Bounds on CHeH⁷⁺ (line with spacings R and 2R, R = 0.8 bohr) carried over from other molecules

Two electrons move in the continuum around fixed nuclei: H, C and He lie on a line in that order, with spacings R and 2R, where R = 0.8. In atomic units Ĥ = h₁ + h₂ + 1/r₁₂, with h = −∇²/2 − 1/r_H − 6/r_C − 2/r_He. Energies omit the nuclear repulsion, 6/0.8 + 12/1.6 + 2/2.4 ≈ 15.833. The point group is C∞v, of whose rotations about the z axis only multiples of 45° are used to sort the states. How well do certified results for other charges and sizes bound the energy E of its lowest singlet and triplet, with no new integral?

Bounds are rounded outwards (lower ones down, upper ones up), with L/κ and its weighted sum rounded down and the cost of missing charge up. Percentages come from the printed numbers.

Let another molecule have the certified lower bound L, and fit on some of these centres when enlarged κ times. Scaling gives κT − ΣZ/r + 1/r₁₂ ≥ L/κ with its charges Z, where T is the kinetic energy. From a library of solved molecules of comparable charge and size, a linear program picks some, with weights w that use no more repulsion than Ĥ has (Σw ≤ 1), and leave a share t = 1 − Σwκ ≥ 0 of T. If charges totalling z are missing once w is rounded down, they and tT are bounded like a hydrogenic atom, which costs z²/t for singlets and 5z²/(8t) for triplets. Then E is at least Σ wL/κ less that cost. Each row names a molecule, its charges and the centres that it is put on, and κ is the first two centres' distance here over that in the molecule (rounded up if irrational). The linear program is run with molecules of up to two and then three centres, and a run is left out if it closes under a tenth of the remaining gap to the direct upper bound below.

singlets of diatomics | L | κ | Z at H | Z at C | Z at He | L/κ | w
BeLi⁵⁺ (4, 3) on C, He | −16.063 | 1.6/2.5 = 0.64 | 0 | 4 | 3 | −25.099 | 0.447
CH⁵⁺ (6, 1) on C, H | −34.918 | 0.8/0.8 = 1 | 1 | 6 | 0 | −34.918 | 0.164
OLi⁹⁺ (8, 3) on C, H | −69.275 | 0.8/0.6 = 4/3 | 3 | 8 | 0 | −51.957 | 0.268
FLi¹⁰⁺ (9, 3) on C, H | −87.674 | 0.8/0.5 = 1.6 | 3 | 9 | 0 | −54.797 | 0.009
FC¹³⁺ (9, 6) on C, He | −87.565 | 1.6/1 = 1.6 | 0 | 9 | 6 | −54.729 | 0.109
weighted sum |  | 18679/18750 | 0.995 | 5.978 | 1.995 | −37.3290 | 0.997

With z = 0.005 + 0.022 + 0.005 and t = 71/18750, E ≥ −37.3290 − 0.2705 = −37.5995. From above, the library's best singlet trial function for this shape, that of BeH₂⁴⁺ (1, 4, 1) on H, C, He, with κ = 0.64, has T ≤ 13.637, 1/r₁₂ ≤ 2.188 and Σ1/r ≥ 1.622 at H, 7.367 at C and 0.796 at He, so E ≤ 13.637/0.64² + (2.188 − 1.622 − 6·7.367 − 2·0.796)/0.64 ≤ −37.375.

triplets of diatomics | L | κ | Z at H | Z at C | Z at He | L/κ | w
NeBe¹²⁺ (10, 4) on C, He | −71.957 | 1.6/1 = 1.6 | 0 | 10 | 4 | −44.974 | 1/6
NeB¹³⁺ (10, 5) on C, He | −76.907 | 1.6/1 = 1.6 | 0 | 10 | 5 | −48.067 | 1/6
LiHe³⁺ (3, 2) on C, H | −9.062 | 0.8/1.5 = 8/15 | 2 | 3 | 0 | −16.992 | 0.5
BHe⁵⁺ (5, 2) on C, He | −17.661 | 1.6/2 = 0.8 | 0 | 5 | 2 | −22.077 | 1/12
FBe¹¹⁺ (9, 4) on C, He | −61.077 | 1.6/1 = 1.6 | 0 | 9 | 4 | −38.174 | 1/12
weighted sum |  | 1 | 1 | 6 | 2 | −29.0238 | 1

No charge is missing, so E ≥ −29.0238.

triplets of up to three centres | L | κ | Z at H | Z at C | Z at He | L/κ | w
BeHeH⁵⁺ (1, 4, 2) on H, C, He | −13.931 | 0.8/1 = 0.8 | 1 | 4 | 2 | −17.414 | 0.045
BHeH⁶⁺ (1, 5, 2) on H, C, He | −19.089 | 0.8/1 = 0.8 | 1 | 5 | 2 | −23.862 | 0.954
weighted sum |  | 0.7992 | 0.999 | 4.95 | 1.998 | −23.5480 | 0.999

With z = 0.001 + 1.05 + 0.002 and t = 0.2008, E ≥ −23.5480 − 3.4513 = −26.9993. From above, the library's best triplet trial function for this shape, that of BHeH⁶⁺ (1, 5, 2) on H, C, He, with κ = 0.8, has T ≤ 14.517, 1/r₁₂ ≤ 0.723 and Σ1/r ≥ 1.534 at H, 5.751 at C and 2.016 at He, so E ≤ 14.517/0.8² + (0.723 − 1.534 − 6·5.751 − 2·2.016)/0.8 ≤ −26.503.

Solving this system directly shows the losses. In brackets is each bound's distance from the direct upper bound, relative to the ionization energy (the ion's ground energy, from a separate trial function, less this level's upper bound: −20.502 + 37.410 = 16.908 for ¹Σ⁺, −20.502 + 26.673 = 6.171 for ³Σ⁺):

spin | direct enclosure | direct, without electron repulsion | carried lower bounds | carried upper bound
singlet | [−37.4102282, −37.4102120] | −41.012 (21%) | −37.5995 (1.1%) | −37.375 (0.21%)
triplet | [−26.67946, −26.67357] | −27.903 (20%) | −29.0238 (38%), −26.9993 (5.3%) | −26.503 (2.8%)

The carried bounds alone put the triplet at least 10.3757 above the singlet.